Bottom of the lowest band, from local energies, in a simple cubic lattice with space group Pm3̄m

A particle in the infinite continuum has H = −∇² + V, where

V = −2 C₁
C₁ = cos 2x cos y + cos 2x cos z + cyclic

Lengths are in units of a/2π and energies of (2πħ/a)²/2m, for a cube of side a. Reciprocal vectors G = (h, j, l) have integer entries, and |G|² = h² + j² + l². Bound the least energy E₀, which is measured from V's mean. “+ cyclic” adds the two images, under x → y → z → x, of all the terms before it in its sum.

Bounds are rounded outwards (lower ones down, upper ones up). Percentages come from the printed numbers.

Term by term, V ≥ v = −(2×6) = −12. To improve on E₀ ≥ −12, write H = (∇ + ∇S)†·(∇ + ∇S) + ε, with S real and periodic. Here ε = V + ∇²S − |∇S|² is the local energy of exp(−S). The first term is nonnegative and annihilates exp(−S), so min ε ≤ E₀ ≤ max ε (Barta).

Build S from C₁. Each symmetrized wave C below has −∇²C = tC, so its coefficient in ∇Cᵢ·∇Cⱼ is that in CᵢCⱼ times (tᵢ + tⱼ − t)/2.

wave | t | size at most
C₁ | 5 | 6
C₂ = cos(x + y) + cos(x − y) + cyclic | 2 | 6
C₃ = cos 2x + cos 2y + cos 2z | 4 | 3
C₄ = cos 2x cos y cos z + cyclic | 6 | 3
C₅ = cos(2x + 2y) + cos(2x − 2y) + cyclic | 8 | 6
C₆ = cos 3x cos y + cos 3x cos z + cyclic | 10 | 6
C₇ = cos 2x cos 2y cos 2z | 12 | 1
C₈ = cos 3x cos 2y cos z + cos 3x cos y cos 2z + cyclic | 14 | 6
C₉ = cos 4x + cos 4y + cos 4z | 16 | 3
C₁₀ = cos 4x cos y cos z + cyclic | 18 | 3
C₁₁ = cos(3x + 3y) + cos(3x − 3y) + cyclic | 18 | 6
C₁₂ = cos 4x cos 2y + cos 4x cos 2z + cyclic | 20 | 6

C₁² = 3/2 + (3/4) C₂ + (1/2) C₃ + 2 C₄ + (1/2) C₅ + (1/2) C₆ + 3 C₇ + C₈ + (1/2) C₉ + C₁₀ + (1/4) C₁₁ + (1/4) C₁₂, so |∇C₁|² = 15/2 + 3 C₂ + (3/2) C₃ + 4 C₄ + (1/2) C₅ − 3 C₇ − 2 C₈ − (3/2) C₉ − 4 C₁₀ − C₁₁ − (5/4) C₁₂

For S = s₁C₁, ε has mean −7.5 s₁², and its terms include C₁ times −2 − 5 s₁.

The coefficient −0.4 would make ∇²S cancel V. Tuned for a term-by-term estimate, S = −0.17 C₁ gives
ε = −0.21675 − 1.15 C₁ − 0.0867 C₂ − 0.04335 C₃ − 0.1156 C₄ − 0.01445 C₅ + 0.0867 C₇ + 0.0578 C₈ + 0.04335 C₉ + 0.1156 C₁₀ + 0.0289 C₁₁ + 0.036125 C₁₂.
The waves add up to at most 9.285 in size, so E₀ ≥ −9.51.

Tuned for the true minimum, S = −0.28 C₁ gives
ε = −0.588 − 0.6 C₁ − 0.2352 C₂ − 0.1176 C₃ − 0.3136 C₄ − 0.0392 C₅ + 0.2352 C₇ + 0.1568 C₈ + 0.1176 C₉ + 0.3136 C₁₀ + 0.0784 C₁₁ + 0.098 C₁₂.
Subdivision proves −4.71 ≤ ε ≤ 3.7 everywhere.

Since min ε is concave in S, it can be maximized numerically, and then proved by subdivision. The listed waves join S in order of their terms' sizes in the last ε above. The shortfall is measured from the upper end of −3.566 ≤ E₀ ≤ −3.565, which Ritz's method and a Schur complement give in 848 fully symmetric functions (the ground state is positive, so it has that symmetry).

waves in S | rounded coefficient of C₁ | E₀ ≥ | relative shortfall | time
C₁ | −0.28 | −4.70 | 32% | 0.2 s
+ C₂, C₄ | −0.16 | −4.09 | 15% | 3.2 s
+ C₈, C₁₀, C₁₂ | −0.17 | −3.80 | 6.6% | 0.6 s
+ C₃, C₅, C₆, C₇, C₉, C₁₁ | −0.28 | −3.71 | 4.1% | 0.6 s

Second-order perturbation theory gives −2²×(3/2)/5 ≈ −1.200, which is provably too high, by about 66% of |E₀|.

Scale V by λ, and compare the first row's bound and relative shortfall with those of the Schur complement on the 6 functions of least t, which lowers λV among the rest to a floor proved afresh for each λ. Barta's bounds use the unrounded coefficients.

λ | E₀ at most | floor of λV | rounded coefficient in S | Barta | Schur
0.25 | −0.0788 | −3 | −0.100 | −0.3709 (371%) | −0.0805 (2.2%)
1 | −3.565 | −12 | −0.28 | −4.70 (32%) | −7.70 (116%)
4 | −30.0 | −48 | −0.61 | −31.3 (4.3%) | −48.6 (62%)
16 | −155.0 | −192 | −1.2 | −156.3 (0.84%) | −216 (39%)

Barta's bound is the higher only at λ = 1, 4 and 16.